Closed walks for free fermions on a 3 × 3 grid

Each site has one fermion mode, and the number of particles is free. Enclose the lowest eigenvalue E₀ of
  (a) H = (−2c₁†c₂ − 2c₁†c₄ − 2c₂†c₃ + c₂†c₅ − 2c₃†c₆ + c₄†c₅ − 2c₄†c₇ + c₅†c₆ + c₅†c₈ − 2c₆†c₉ − 2c₇†c₈ − 2c₈†c₉ + h.c.) − c₁†c₁ + c₂†c₂ − c₃†c₃ + c₄†c₄ − c₅†c₅ + c₆†c₆ − c₇†c₇ + c₈†c₈ − c₉†c₉
  (b) H = (−3c₁†c₂ − 3c₁†c₄ − 3c₂†c₃ − 2c₂†c₅ − 3c₃†c₆ − 2c₄†c₅ − 3c₄†c₇ − 2c₅†c₆ − 2c₅†c₈ − 3c₆†c₉ − 3c₇†c₈ − 3c₈†c₉ + h.c.) + c₂†c₂ + c₄†c₄ + c₆†c₆ + c₈†c₈
  (c) H = (−3c₁†c₂ − 3c₁†c₄ − 3c₂†c₃ − 2c₂†c₅ − 3c₃†c₆ − 2c₄†c₅ − 3c₄†c₇ − 2c₅†c₆ − 2c₅†c₈ − 3c₆†c₉ − 3c₇†c₈ − 3c₈†c₉ + h.c.)

Bounds, including intermediate ones, are rounded outwards (lower ones down, upper ones up). Percentages come from the rounded numbers as printed.

(a) Let T be the one-particle matrix. Filling its negative levels gives E₀ = (tr T − S)/2, with S = tr |T|. S is bounded through the traces of powers of T, which are sums over closed walks. Here tr T = −1. Applied to each site's unit vector, T, T² and T³ give
  site 1 (and 3, 7, 9, in another order): (−1, −2, 0, −2, 0, 0, 0, 0, 0), (9, 0, 4, 0, −4, 0, 4, 0, 0), (−9, −30, −4, −30, 4, −12, −4, −12, 0)
  site 2 (and 4, 6, 8): (−2, 1, −2, 0, 1, 0, 0, 0, 0), (0, 10, 0, 5, 0, 5, 0, 1, 0), (−30, 10, −30, 5, 21, 5, −12, 1, −12)
  site 5: (0, 1, 0, 1, −1, 1, 0, 1, 0), (−4, 0, −4, 0, 5, 0, −4, 0, −4), (4, 21, 4, 21, −5, 21, 4, 21, 4)
Their squared norms add up to tr T² = 4·9 + 4·10 + 5 = 81, tr T⁴ = 4·129 + 4·151 + 89 = 1209 and tr T⁶ = 4·2217 + 4·2680 + 1853 = 21441. By Hölder's inequality, √((tr T²)³/tr T⁴) ≤ S ≤ √(n tr T²) for n sites. That is √(81³/1209) ≤ S ≤ √(9·81), or 20.9659 ≤ S ≤ 27.

By the rows' sums of absolute values, every level has a size x between 0 and 6. Sum over the levels a polynomial that is nonnegative there, and whose only odd power is x:
  (2x − 5)²(6 − x)(x + 11) = −4x⁴ + 339x² − 1445x + 1650, so S ≤ (−4·1209 + 339·81 + 1650·9)/1445 ≤ 25.9329
  (x² − 6x + 8)²(x² + 12x + 44) = x⁶ − 48x⁴ + 1200x² − 3456x + 2816, so S ≤ (21441 − 48·1209 + 1200·81 + 2816·9)/3456 ≤ 24.8707
Finally, E₀ = (−1 − S)/2.

Hence −12.9354 ≤ E₀ ≤ −10.9829, a gap of 19% of the upper bound's depth below the spectrum's mean (at −1/2). Numerically (uncertified) E₀ ≈ −12.5826, so the upper bound has 82% of the slack.

(b) Here tr T = 4. Applied to each site's unit vector, T, T² and T³ give
  site 1 (and 3, 7, 9): (0, −3, 0, −3, 0, 0, 0, 0, 0), (18, −3, 9, −3, 12, 0, 9, 0, 0), (18, −108, 9, −108, 12, −51, 9, −51, 0)
  site 2 (and 4, 6, 8): (−3, 1, −3, 0, −2, 0, 0, 0, 0), (−3, 23, −3, 13, −2, 13, 0, 4, 0), (−108, 45, −108, 26, −106, 26, −51, 8, −51)
  site 5: (0, −2, 0, −2, 0, −2, 0, −2, 0), (12, −2, 12, −2, 16, −2, 12, −2, 12), (12, −106, 12, −106, 16, −106, 12, −106, 12)
So tr T² = 4·18 + 4·23 + 16 = 180, tr T⁴ = 4·648 + 4·905 + 848 = 7060 and tr T⁶ = 4·29160 + 4·43207 + 45776 = 335244. By Hölder's inequality, √(180³/7060) ≤ S ≤ √(9·180), or 28.7412 ≤ S ≤ 40.2493.

Now x ≤ 9:
  (x − 4)²(9 − x)(x + 17) = −x⁴ + 201x² − 1352x + 2448, so S ≤ (−7060 + 201·180 + 2448·9)/1352 = 6394/169 ≤ 37.8344
  (x² − 10x + 20)²(x² + 20x + 120) = x⁶ − 140x⁴ + 9200x² − 40000x + 48000, so S ≤ (335244 − 140·7060 + 9200·180 + 48000·9)/40000 = 35.8711
Finally, E₀ = (4 − S)/2.

Hence −15.9356 ≤ E₀ ≤ −12.3706, a gap of 25% of the upper bound's depth below the spectrum's mean (at 2). Numerically E₀ ≈ −14.2724, so the upper bound has 53% of the slack.

(c) Here tr T = 0. Applied to each site's unit vector, T, T² and T³ give
  site 1 (and 3, 7, 9): (0, −3, 0, −3, 0, 0, 0, 0, 0), (18, 0, 9, 0, 12, 0, 9, 0, 0), (0, −105, 0, −105, 0, −51, 0, −51, 0)
  site 2 (and 4, 6, 8): (−3, 0, −3, 0, −2, 0, 0, 0, 0), (0, 22, 0, 13, 0, 13, 0, 4, 0), (−105, 0, −105, 0, −104, 0, −51, 0, −51)
  site 5: (0, −2, 0, −2, 0, −2, 0, −2, 0), (12, 0, 12, 0, 16, 0, 12, 0, 12), (0, −104, 0, −104, 0, −104, 0, −104, 0)
So tr T² = 4·18 + 4·22 + 16 = 176, tr T⁴ = 4·630 + 4·838 + 832 = 6704 and tr T⁶ = 4·27252 + 4·38068 + 43264 = 304544. By Hölder's inequality, √(176³/6704) ≤ S ≤ √(9·176), or 28.5168 ≤ S ≤ 39.7995.

Now x ≤ 8:
  (2x − 7)²(8 − x)(x + 15) = −4x⁴ + 627x² − 3703x + 5880, so S ≤ (−4·6704 + 627·176 + 5880·9)/3703 ≤ 36.8502
  (x² − 9x + 16)²(x² + 18x + 97) = x⁶ − 114x⁴ + 6033x² − 23328x + 24832, so S ≤ (304544 − 114·6704 + 6033·176 + 24832·9)/23328 ≤ 35.3903
Finally, E₀ = −S/2.

Hence −17.6952 ≤ E₀ ≤ −14.2584, a gap of 24% of the upper bound's depth below the spectrum's mean (at 0). Numerically E₀ ≈ −15.6964, so the lower bound has 58% of the slack.